Free energy of a spin-1/2 Heisenberg cluster on an antiprism over a 6-gon

Quantum spins a, b, c, d, e, f, g, h, i, j, k, l of size 1/2 have H = ΣJ S·S′ = a·b + a·l + b·c + c·d + d·e + e·f + f·g + g·h + h·i + i·j + j·k + k·l − 2 (a·c + a·k + b·d + b·l + c·e + d·f + e·g + f·h + g·i + h·j + i·k + j·l). With ħ and Boltzmann's constant 1, bound F = −T ln Z at T = 2.

Bounds are rounded outwards (lower ones down, upper ones up), and the gaps between them come from the printed numbers.

There are 2¹² = 4096 states. With X = S(S + 1) = 3/4, the means mₙ of Hⁿ over them are m₁ = 0, m₂ = ΣJ²XX′/3 = (12×(3/4)² + 12×4×(3/4)²)/3 = 45/4 and, with twelve triangles, m₃ = (2/3)ΣΠ(JX) − ΣJ³XX′/6 = (2/3)(−12×27/32) − (−189/4)/6 = 9/8. Exact integer traces give the next ones as 11241/32, 3285/32, 542817/32, 1075095/128.

Adding angular momenta, b·(a + c) ≥ −1, −2 c·(a + e) ≥ −1, −2 k·(a + i) ≥ −1, l·(a + k) ≥ −1, −2 d·(b + f) ≥ −1, −2 l·(b + j) ≥ −1, d·(c + e) ≥ −1, f·(e + g) ≥ −1, −2 g·(e + i) ≥ −1, −2 h·(f + j) ≥ −1, h·(g + i) ≥ −1 and j·(i + k) ≥ −1, so H ≥ −12. Likewise b·(a + c) ≤ 1/2, −2 c·(a + e) ≤ 2, −2 k·(a + i) ≤ 2, l·(a + k) ≤ 1/2, −2 d·(b + f) ≤ 2, −2 l·(b + j) ≤ 2, d·(c + e) ≤ 1/2, f·(e + g) ≤ 1/2, −2 g·(e + i) ≤ 2, −2 h·(f + j) ≤ 2, h·(g + i) ≤ 1/2 and j·(i + k) ≤ 1/2, so H ≤ 15.

Z/4096 is the mean over the spectrum of φ(x) = exp(−(1/2)x), whose derivatives alternate in sign. A Gauss, Radau or Lobatto rule replaces the spectrum by a few weighted nodes with the same first K moments. It fixes none, one or both of those two ends as nodes, and the others are the roots of an orthogonal polynomial. By Hermite's remainder it overestimates Z if it has a node at −12, and otherwise underestimates it.
K = 2: Radau gives (5/69) φ(−12) + (64/69) φ(15/16) ≈ 29.23 + 0.58, so F ≥ −23.426.
   Radau gives (20/21) φ(−3/4) + (1/21) φ(15) ≈ 1.3857 + 3×10⁻⁵, so F ≤ −17.287.
K = 3: Lobatto gives 0.04298 φ(−12) + 0.9347 φ(29/150) + 0.02234 φ(15) ≈ 17.34 + 0.85 + 1×10⁻⁵, so F ≥ −22.438.
   Gauss, from the roots of 20x² − 2x − 225, gives 0.50745 φ((1 − √4501)/20) + 0.49255 φ((1 + √4501)/20) ≈ 2.648 + 0.090, so F ≤ −18.649.
K = 4: Radau, from the roots of 7144x² − 13492x − 68391, gives 0.010674 φ(−12) + 0.61926 φ(−2.291) + 0.37007 φ(4.179) ≈ 4.306 + 1.947 + 0.046, so F ≥ −20.317.
   Radau, from the roots of 11320x² + 14840x − 115371, gives 0.408021 φ(−3.91453) + 0.5875 φ(2.604) + 0.004513 φ(15) ≈ 2.8888 + 0.1598 + 2×10⁻⁶, so F ≤ −18.864.
K = 5: Lobatto, from the roots of x² − 0.4964x − 9.842, gives 0.006760 φ(−12) + 0.52699 φ(−2.8988) + 0.4640 φ(3.395) + 0.002217 φ(15) ≈ 2.727 + 2.245 + 0.085 + 1×10⁻⁶, so F ≥ −19.878.
   Gauss, from the roots of x³ − 0.24430x² − 31.201x + 1.6234, gives 0.1864 φ(−5.491) + 0.6394 φ(0.05201) + 0.1742 φ(5.684) ≈ 2.903 + 0.623 + 0.010, so F ≤ −19.161.
K = 6: Radau, from the roots of x³ − 2.81511x² − 26.3454x + 26.2343, gives 0.0024069 φ(−12) + 0.28644 φ(−4.4432) + 0.59286 φ(0.93354) + 0.1183 φ(6.325) ≈ 0.9710 + 2.6416 + 0.3717 + 0.0050, so F ≥ −19.403.
   Radau, from the roots of x³ + 1.7358x² − 28.605x − 18.558, gives 0.1381 φ(−5.992) + 0.6144 φ(−0.6333) + 0.2469 φ(4.890) + 0.0006315 φ(15) ≈ 2.763 + 0.843 + 0.021 + 3×10⁻⁷, so F ≤ −19.212.

Twenty traces took 39 s. Gaps are relative to −T ln 4096 − F, which is 2.64 at the last row's midpoint, and some odd K are skipped.
K | F ≥ | F ≤ | gap
6 | −19.403 | −19.212 | 7.2%
7 | −19.337 | −19.263 | 2.8%
8 | −19.290 | −19.271 | 0.72%
9 | −19.2833 | −19.2777 | 0.21%
10 | −19.2798 | −19.2785 | 0.049%
12 | −19.279116 | −19.279055 | 0.0023%
14 | −19.2790843 | −19.2790821 | 8.3×10⁻⁵%
For the lower bound at K = 6, the bond-by-bond floor −15 gives −19.546, and the floor −10.66 from a certified diagonalization gives −19.359.

The susceptibility has χT = tr M²e^(−H/T)/Z, with M = ΣSᶻ. The same rules bound that trace, on the spectrum weighted by M², and it is divided by the opposite bound on Z. The mean of M² over all states is ΣX/3 = 3, that of M²H is (2/9)ΣJXX′ = −3/2, and higher powers of H give 111/4, −255/8, 22449/32, −65421/64. With K = 12:
T | F ≥ | F ≤ | χT ≥ | χT ≤
8 | −67.241 | −67.240 | 3.136 | 3.137
4 | −34.649 | −34.648 | 3.159 | 3.160
2 | −19.280 | −19.279 | 2.883 | 2.884
1 | −13.05 | −13.01 | 1.77 | 1.86
1/2 | −11.72 | −11.02 | 0.19 | 3.57